Periodic minorants for the fluxonium potential 0.125φ² − 16 cos φ − 8 cos 2φ

A Josephson junction shunted by an inductor, at zero flux, has H = 4n² + V in units of its charging energy, with V = 0.125φ² − 16 cos φ − 8 cos 2φ. Here n = −i d/dφ, and φ runs over the whole line. Bound the two lowest levels, E₀ and E₁.

Bounds, including those on π² and E₁ − E₀, are rounded outwards (lower ones down, upper ones up). Gaps come from the printed numbers.

Replacing the cosines by −24 leaves an oscillator of frequency √2, so E₀ ≥ −23.30 and E₁ ≥ −21.88. To do better, take a whole number M, put z = cos(φ/M), and keep the first J of the positive terms in φ² = M²[2(1 − z) + (1/3)(1 − z)² + (4/45)(1 − z)³ + …], for |φ| ≤ πM. Neumann cuts at ±πM only lower the levels, so in each parity the lesser of the inner level and the least V outside is a lower bound. With M = 4, V > −4.4 outside, as π² > 9.8, and J = 1 gives V ≥ −1024z⁸ + 2048z⁶ − 1408z⁴ + 384z² − 4z − 20 inside. The inner problem's lowest even and odd states ψ have the sign of a factor G, so μₜ = ∫zᵗGψ dφ are moments of a positive measure (Handy and Bessis). Write (H − E)Gh(z) = GR, with primes for d/dz. Then ∫GRψ dφ = 0 is their recursion.
For E₀, with G = 1 and μ₀ = 1:
  R = (0.25z² − 0.25)h″ + 0.25zh′ + (−1024z⁸ + 2048z⁶ − 1408z⁴ + 384z² − 4z − 20 − E)h
  −1024μₜ₊₈ + 2048μₜ₊₆ − 1408μₜ₊₄ + 384μₜ₊₂ − 4μₜ₊₁ + [0.25(t² − 80) − E]μₜ − 0.25t(t − 1)μₜ₋₂ = 0
  μ₈ = (−20 − E − 4μ₁ + 384μ₂ − 1408μ₄ + 2048μ₆)/1024
  μ₉ = (−79μ₁ − 4Eμ₁ − 16μ₂ + 1536μ₃ − 5632μ₅ + 8192μ₇)/4096
  μ₁₀ = (−81 − 4E − 16μ₁ + 1498μ₂ − 2Eμ₂ − 8μ₃ − 4864μ₄ + 5376μ₆)/2048
At E = −17,
  h = z⁶ − 3z⁵ + 2.8z⁴ − 0.37z³ − 0.565z² + 0.0476z + 0.08767
  h′ = 6z⁵ − 15z⁴ + 11.2z³ − 1.11z² − 1.13z + 0.0476
  h″ = 30z⁴ − 60z³ + 33.6z² − 2.22z − 1.13
  R = −1024z¹⁴ + 3072z¹³ − 819.2z¹² − 5765.12z¹¹ + 4904.96z¹⁰ + 3417.4976z⁹ − 4805.29408z⁸ − 537.5552z⁷ + 2068.26816z⁶ − 230.0508z⁵ − 343.61936z⁴ + 35.8159z³ + 26.20488z² + 0.07342z + 0.01949
R is positive for −1 < z < 1. As h > 0 too, the local energy E + R/h exceeds E, and E₀ > −17 (Barta).
For E₁, with G = sin(φ/8) and μ₀ = 1:
  R = (0.25z² − 0.25)h″ + (0.5z + 0.25)h′ + (−1024z⁸ + 2048z⁶ − 1408z⁴ + 384z² − 4z − 19.9375 − E)h
  −1024μₜ₊₈ + 2048μₜ₊₆ − 1408μₜ₊₄ + 384μₜ₊₂ − 4μₜ₊₁ + [0.0625(4t² + 4t − 319) − E]μₜ + 0.25tμₜ₋₁ − 0.25t(t − 1)μₜ₋₂ = 0
  μ₈ = (−319 − 16E − 64μ₁ + 6144μ₂ − 22528μ₄ + 32768μ₆)/16384
  μ₉ = (4 − 311μ₁ − 16Eμ₁ − 64μ₂ + 6144μ₃ − 22528μ₅ + 32768μ₇)/16384
  μ₁₀ = (−646 − 32E − 120μ₁ + 11993μ₂ − 16Eμ₂ − 64μ₃ − 38912μ₄ + 43008μ₆)/16384
At E = −14,
  h = z⁸ − 2z⁶ + 1.2z⁴ − 0.01z³ − 0.18z² + 0.0147
  h′ = 8z⁷ − 12z⁵ + 4.8z³ − 0.03z² − 0.36z
  h″ = 56z⁶ − 60z⁴ + 14.4z² − 0.06z − 0.36
  R = −1024z¹⁶ + 4096z¹⁴ − 6732.8z¹² + 10.24z¹¹ + 5841.92z¹⁰ − 24.48z⁹ − 2829.2303z⁸ + 24.08z⁷ + 721.2206z⁶ − 11.64z⁵ − 75.9026z⁴ + 1.949375z³ + 2.83605z² − 0.1338z + 0.00271875
R is positive for −1 < z < 1, with minimum 0.0011 at z ≈ 0.0237. Also h > 0, so E₁ > −14.

The table has the best bounds found for other M and J too, each with an exactly checked h. Diagonalization guides the choice of M, E and the highest moment, and the times leave out the lower orders run first. The gap is from E₀'s lower bound to its best upper bound, which is given below, relative to E₁ − E₀ ≈ 4.90.

M | J | highest moment in either parity | E₀ ≥ | E₁ ≥ | gap | seconds
4 | 1 | 48 | −14.96936 | −11.03 | 2.8×10⁻⁵ | 3
4 | 2 | 48 | −14.9692258 | −10.36 | 4.1×10⁻⁷ | 4
5 | 1 | 64 | −14.969307 | −10.70 | 1.7×10⁻⁵ | 7
5 | 3 | 56 | −14.9692250 | −10.102 | 2.4×10⁻⁷ | 6
6 | 4 | 80 | −14.9692238151 | −10.0742 | 7.3×10⁻¹⁰ | 30
7 | 8 | 80 | −14.96922398 | −10.0720912 | 3.4×10⁻⁸ | 42

For M = 5 and J = 3 the potential is (−294912z¹⁰ + 737280z⁸ − 645120z⁶ − 18432z⁵ + 230400z⁴ + 23020z³ − 28665z² − 6420z + 1121)/72. Moments up to z¹², z¹⁶, z²⁰, z²⁴, z³², z⁴⁰, z⁴⁸ and z⁵⁶ give E₀ ≥ −20.0, −16.9, −15.61, −15.17, −14.988, −14.97019, −14.969262 and −14.9692250.

From above, a Gaussian of variance v, and φ times it, have the energies
  1/v + 0.125v − 16 exp(−0.5v) − 8 exp(−2v)
  3/v + 0.375v − 16(1 − v) exp(−0.5v) − 8(1 − 4v) exp(−2v)

oscillator states of each parity | v | E₀ ≤ | E₁ ≤
1 | 0.6 | −12.52 | 3.86
4 | 0.6 | −14.919 | 1.28
12 | 0.6 | −14.969213 | −10.053
45 | 1 | −14.9692238115 | −10.0720899

So the best bounds put the transition energy E₁ − E₀ in [4.89713261, 4.89713392].